Four strictly correlated electrons in a row of two model atoms

On a continuous line, the density ρ is a sum of normalized peaks, with weights 0.75 for exp(−2|x|) and 3.25 for exp(−|x − 2|). Pairs at distance d repel with w = 1/(d + 1). V is the least mean repulsion of any plan, a joint distribution of the four positions with density ρ.

Bounds on the repulsion are rounded outwards (lower ones down, upper ones up), but the terms of a sum to the nearest. Gaps come from the printed numbers.

Let N(x) be the mean number to the left of x. For falling, convex w, Seidl's plan is optimal (Colombo, De Pascale and Di Marino): draw t uniformly from (0, 1), and put the electrons where N(x) = t, t + 1, t + 2 and t + 3. It keeps the count in every interval as steady as whole numbers allow. Here the electrons' territories meet at x = 0.54, 1.75 and 2.49.

To bound its energy, cut t into K equal slices. Since w is convex, a pair's mean repulsion in a slice is at least w at its mean distance (Jensen), and at most the chord of w there, drawn across all distances that the positions' ranges allow (w at the least, if they are unbounded). For K = 5, with the chords from unrounded positions:
t | ranges of the positions | mean positions | repulsion ≥ | ≤
0 to 0.2 | −∞ to −0.71, 0.54 to 0.86, 1.75 to 1.89, 2.49 to 2.71 | −1.477, 0.699, 1.821, 2.595 | 0.31486 + 0.23267 + 0.19716 + 0.47125 + 0.34530 + 0.56370 ≥ 2.124 | 2.369
0.2 to 0.4 | −0.71 to −0.25, 0.86 to 1.14, 1.89 to 2.02, 2.71 to 3.00 | −0.448, 1.002, 1.957, 2.847 | 0.4082 + 0.2937 + 0.2328 + 0.5115 + 0.3515 + 0.5291 ≥ 2.326 | 2.356
0.4 to 0.6 | −0.25 to 0.01, 1.14 to 1.38, 2.02 to 2.15, 3.00 to 3.40 | −0.112, 1.264, 2.085, 3.187 | 0.4209 + 0.3128 + 0.2326 + 0.5491 + 0.3421 + 0.4757 ≥ 2.333 | 2.359
0.6 to 0.8 | 0.01 to 0.24, 1.38 to 1.58, 2.15 to 2.31, 3.40 to 4.10 | 0.119, 1.482, 2.227, 3.709 | 0.4232 + 0.3218 + 0.2179 + 0.5731 + 0.3099 + 0.4029 ≥ 2.248 | 2.279
0.8 to 1 | 0.24 to 0.54, 1.58 to 1.75, 2.31 to 2.49, 4.10 to ∞ | 0.39, 1.66, 2.39, 5.10 | 0.4405 + 0.3333 + 0.1751 + 0.5780 + 0.2252 + 0.2695 ≥ 2.021 | 2.265

Averaging over the slices, with the last upper bound standing for V in gap/V:
K | V ≥ | V ≤ | gap/V | time
1 | 2.15 | 4.07 | 86% | 0.01 s
2 | 2.18 | 2.70 | 23% | <0.01 s
5 | 2.2104 | 2.3256 | 5.2% | 0.02 s
20 | 2.2198 | 2.2345 | 0.66% | 0.07 s
100 | 2.22130 | 2.22291 | 0.072% | 0.4 s
500 | 2.221460 | 2.221660 | 0.0090% | 2 s

The dual certificate is the Kantorovich potential u, whose slope at x is the leftward force from the other electrons when one is at x. With u(−∞) = 0, uncertified and from unrounded positions:
x | ρ | N(x) | the others | u′ | u
−3 | 0.013 | 0.012 | 0.6, 1.8, 2.5 | 0.10 | 0.55
−2 | 0.043 | 0.037 | 0.6, 1.8, 2.5 | 0.15 | 0.67
−1 | 0.18 | 0.132 | 0.7, 1.8, 2.6 | 0.25 | 0.87
0 | 0.97 | 0.595 | 1.4, 2.1, 3.4 | 0.33 | 1.17
1 | 0.70 | 1.297 | −0.4, 2.0, 2.8 | 0.22 | 1.45
2 | 1.6 | 2.368 | −0.3, 1.1, 2.9 | −0.10 | 1.62
3 | 0.60 | 3.401 | −0.2, 1.1, 2.0 | −0.43 | 1.25
4 | 0.22 | 3.780 | 0.2, 1.6, 2.3 | −0.26 | 0.91
5 | 0.081 | 3.919 | 0.4, 1.7, 2.4 | −0.16 | 0.70
6 | 0.030 | 3.970 | 0.5, 1.7, 2.5 | −0.11 | 0.57
7 | 0.011 | 3.989 | 0.5, 1.7, 2.5 | −0.08 | 0.48

Moving the peaks, with their shapes fixed (K = 200):
centres | V ≥ | V ≤
0, 1 | 2.46139 | 2.46204
0, 1.5 | 2.33808 | 2.33874
0, 3 | 2.03860 | 2.03922
0, 4 | 1.91748 | 1.91801